Four estimates tested against bounds for atoms coupled to cavities on two squares that share a corner

The bonds ⟨ij⟩ are 1–2, 1–3, 2–4, 3–4, 4–5, 4–6, 5–7, 6–7. N bosonic excitations hop by −Σ t(bᵢ†bⱼ + bⱼ†bᵢ). On sites 1, 2, 3, 5, 6 and 7 a two-level atom holds at most one, at energy δ, and elsewhere a cavity holds any number, at energy 0. On which side of the lowest eigenvalue E₀ do the usual estimates from three moments of a state φ fall?
  (a) N = 2; t = 2 on 1–2, 1–3, 5–7, 6–7 and 1 elsewhere; δ = −1; φ is built from a configuration of lowest energy
  (b) N = 2; t = 1 on 1–2, 1–3, 5–7, 6–7 and 3 elsewhere; δ = 4; φ is built from a configuration of lowest energy

Bounds are rounded outwards (lower ones down, upper ones up), while estimates and Ritz values are rounded to the nearest. Percentages come from the rounded numbers as printed.

(a) Use the symmetric wavefunction ψ of the N positions, labelled by the sites' occupations. A hop from a site with n bosons then carries a factor n. No off-diagonal element is positive, so by Perron–Frobenius some ground state is nonnegative and has every symmetry. Up to the site permutations (1 7)(2 5 3 6) and (2 3), the amplitudes (with their weights) are ψ₁ on 1100000 (8), ψ₂ on 1001000 (4), ψ₃ on 1000100 (8), ψ₄ on 1000001 (2), ψ₅ on 0110000 (4), ψ₆ on 0101000 (8), ψ₇ on 0100100 (8), ψ₈ on 0002000 (1). The weight w counts the configurations that share an amplitude, times N!/Π nᵢ!. H is symmetric for the squared norm Σ wψ², and ⟨H⟩ = Σ wψ(Hψ)/Σ wψ². On the amplitudes, H acts as
  (Hψ)₁ = −2ψ₁ − ψ₂ − 2ψ₅
  (Hψ)₂ = −2ψ₁ − ψ₂ − 2ψ₃ − 4ψ₆
  (Hψ)₃ = −ψ₂ − 2ψ₃ − 2ψ₄ − 4ψ₇
  (Hψ)₄ = −8ψ₃ − 2ψ₄
  (Hψ)₅ = −4ψ₁ − 2ψ₅ − 2ψ₆
  (Hψ)₆ = −2ψ₂ − ψ₅ − ψ₆ − 2ψ₇ − ψ₈
  (Hψ)₇ = −4ψ₃ − 2ψ₆ − 2ψ₇
  (Hψ)₈ = −8ψ₆

φ = (1, 0, 0, 0, 0, 0, 0, 0) has Hφ = (−2, −2, 0, 0, −4, 0, 0, 0) and H²φ = (14, 6, 2, 0, 16, 8, 0, 0). Its means of H, H² and H³ are −16/8, 112/8, −528/8, so its energy is η = −2, with variance σ² = 10 and third central moment κ = 2. In the span of φ and Hφ, the Ritz values are η + y ± √(y² + σ²) with y = κ/(2σ²), here −19/10 ± √(1/100 + 10) ≈ −5.064, 1.264, and φ's squared overlap with the lower state is p = [1 + y/√(y² + σ²)]/2 ≈ 0.516.

For any positive ψ, the lowest level is a weighted average of the entry-by-entry ratios Hψ/ψ, as the overlap of ψ with that nonnegative ground state shows. So the least ratio is a lower bound (Barta), while ⟨H⟩ is an upper bound. ψ = (9, 28, 47, 60, 13, 23, 37, 23) gives Hψ = (−72, −232, −390, −496, −108, −189, −308, −184), with ratios of about −8, −8.29, −8.30, −8.27, −8.31, −8.22, −8.32, −8. The least gives E₀ ≥ −308/37 ≥ −8.3244, and ⟨H⟩ = (−5184 − 25984 − 146640 − 59520 − 5616 − 34776 − 91168 − 4232)/(648 + 3136 + 17672 + 7200 + 676 + 4232 + 10952 + 529) = −6784/819 ≤ −8.2832.

Hence −8.3244 ≤ E₀ ≤ −8.2832, a gap of 0.66% of the trial energy's depth below the best unsymmetrized configuration (at −2). Numerically (uncertified) E₀ ≈ −8.2839, so the lower bound has 98% of the slack.

Set against that enclosure, the estimates from φ (with the Ritz values and p unrounded) are
  Weinstein, η − σ: −5.162, above E₀
  Temple, η − σ²/(β − η) with the upper Ritz value for β: −5.064, above E₀
  Davidson, which multiplies the lower Ritz value's gain on η by 2 − p: −6.547, above E₀
  connected moments, η − σ⁴/κ: −52.000, below E₀
Temple's formula has returned the lower Ritz value, an upper bound: it needs a β that is at most the second level. Weinstein's interval η ± σ always holds some level, but here not the lowest.

(b) Now
  (Hψ)₁ = 8ψ₁ − 3ψ₂ − ψ₅
  (Hψ)₂ = −6ψ₁ + 4ψ₂ − 6ψ₃ − 2ψ₆
  (Hψ)₃ = −3ψ₂ + 8ψ₃ − ψ₄ − 2ψ₇
  (Hψ)₄ = −4ψ₃ + 8ψ₄
  (Hψ)₅ = −2ψ₁ + 8ψ₅ − 6ψ₆
  (Hψ)₆ = −ψ₂ − 3ψ₅ + 4ψ₆ − 6ψ₇ − 3ψ₈
  (Hψ)₇ = −2ψ₃ − 6ψ₆ + 8ψ₇
  (Hψ)₈ = −24ψ₆

φ = (0, 0, 0, 0, 0, 0, 0, 1) has Hφ = (0, 0, 0, 0, 0, −3, 0, 0) and H²φ = (0, 6, 0, 0, 18, −12, 18, 72). Its means of H, H² and H³ are 0, 72, 288, so η = 0, with σ² = 72 and κ = 288. The Ritz values are 2 ± √(4 + 72) ≈ −6.718, 10.718, and p ≈ 0.615.

ψ = (2, 5, 2, 1, 5, 13, 5, 37) gives Hψ = (−4, −30, −10, 0, −42, −109, −42, −312), with ratios of about −2, −6, −5, 0, −8.4, −8.38, −8.4, −8.43. The least gives E₀ ≥ −312/37 ≥ −8.4325, and ⟨H⟩ = (−64 − 600 − 160 − 840 − 11336 − 1680 − 11544)/(32 + 100 + 32 + 2 + 100 + 1352 + 200 + 1369) ≤ −8.2284.

Hence −8.4325 ≤ E₀ ≤ −8.2284, a gap of 2.5% of the trial energy's depth below the best unsymmetrized configuration (at 0). Numerically E₀ ≈ −8.3090, so the lower bound has 61% of the slack.

Set against that enclosure, the estimates from φ (with the Ritz values and p unrounded) are
  Weinstein: −8.485, below E₀
  Temple: −6.718, above E₀
  Davidson: −9.306, below E₀
  connected moments: −18.000, below E₀